4 + 1 unequal charges on the sphere S² with the logarithmic repulsion −ln r

5 classical particles lie on the unit sphere in ℝ³: 4 of kind A with charge q = 1 and 1 of kind B with charge q = 3. A pair at chord distance r has the energy qq′ times −ln r. Enclose the lowest total energy E₀.

Bounds are rounded outwards (lower ones down, upper ones up). Unless stated otherwise, gaps come from the printed bounds.

With t = x·y = 1 − r²/2, two unit charges have f(t) = −½ ln(2 − 2t). The zonal polynomials of S² are P₁ = t, P₂ = (3t² − 1)/2, P₃ = (5t³ − 3t)/2, P₄ = (35t⁴ − 30t² + 3)/8, … By the addition theorem, Σ_ij z_i z_j P_k(t_ij) ≥ 0 for any weights z.

First take z = q. Then any h = Σ c_k P_k ≤ f with c₁, c₂, … ≥ 0 gives E₀ ≥ [49c₀ − 13h(1)]/2, as Σq = 7 and Σq² = 13. That is the Delsarte–Yudin problem for M = 49/13 ≈ 3.769 equal particles. If their low multipoles vanished, a particle's partners would have Σ t^j = M⟨t^j⟩ − 1, with the uniform average ⟨t^j⟩, that is −1, 0.2564, … The best h of degree m touches f at the nodes t of their Gauss or Radau rule, with weights w, and proves 6.5 Σ w f. The table uses the unrounded t and w.
m | t (w) | f(t) | lower bound
1 | −13/36 (2.77) | −0.5007 | −9.014

A single h touches f at the same t for all pairs, whatever their charges. Instead give pairs of the kinds a and b their own h_ab = c_ab + Σ G_k[a, b] P_k ≤ f. If the matrices G_k are positive semidefinite, each multipole term T_k = ½ Σ_ij q_i q_j G_k[a_i, a_j] P_k(t_ij) is nonnegative, and E is a constant plus Σ_pairs qq′(f − h_ab) + Σ T_k. A certificate of degree 2, checked in interval arithmetic, is
h_AA = −0.28754 + 0.528 P₁ + 0.1223 P₂
h_AB = −0.36772 + 0.3587 P₁ + 0.018 P₂
The lone B has no pair of its own, and G_k[B, B] = 0.2438, 0.0027. The G_k pass an exact positivity test, with determinants 6.1×10⁻⁵, 6.2×10⁻⁶. The constant is qq′c_ab for each pair, less ½q² Σ_k G_k[a, a] for each particle:
E₀ ≥ 6 × (−0.28754) + 12 × (−0.36772) − 2 × 0.6503 − 4.5 × 0.2465 = −8.54773.

Semidefinite programs give the best certificates. The middle columns are the dual optimum's nearest shell with at least 0.05 partners, as t (partners), and are uncertified.
degree | A around A | A around B | lower bound | seconds
1 | 0 (3) | −0.5 (4) | −8.672 | 0.04
2 | 0.133 (2.68) | −0.51 (4) | −8.5469 | 0.06
3 | 0.143 (2.55) | −0.45 (3.64) | −8.5152 | 0.1
6 | 0.149 (2.51) | −0.452 (3.65) | −8.5146 | 0.2
12 | 0.149 (2.51) | −0.452 (3.65) | −8.5146 | 0.2

The best of 800 numerical descents (point group C4v) has its nearest pairs in these ranges (up to four in a row).
pairs | t (partners) | energy of all such pairs
A around A | 0.25 (2), −0.5 (1) | −1.9095
A around B | −0.5 (4) | −6.5917
So −8.5146 ≤ E₀ ≤ −8.5012. Relative to the correlation energy (the 5.025 saved over random positions), the gap is 10% with a single h of degree 1, and with matrices 3.4% at degree 1, 0.91% at 2, 0.28% at 3, 0.27% at 6 and 0.27% at 12.

From unrounded values, the last gap comes from f − h on AA pairs (36%), T₃ (26%), T₆ (20%), T₂ (12%) and other terms, each no larger (6% in all). In the degree-12 certificate, the top eigenvectors of G₁, G₂, …, times the charges, weight a B 2, 0.36, −1.29 times as much as an A, against the charge ratio 3.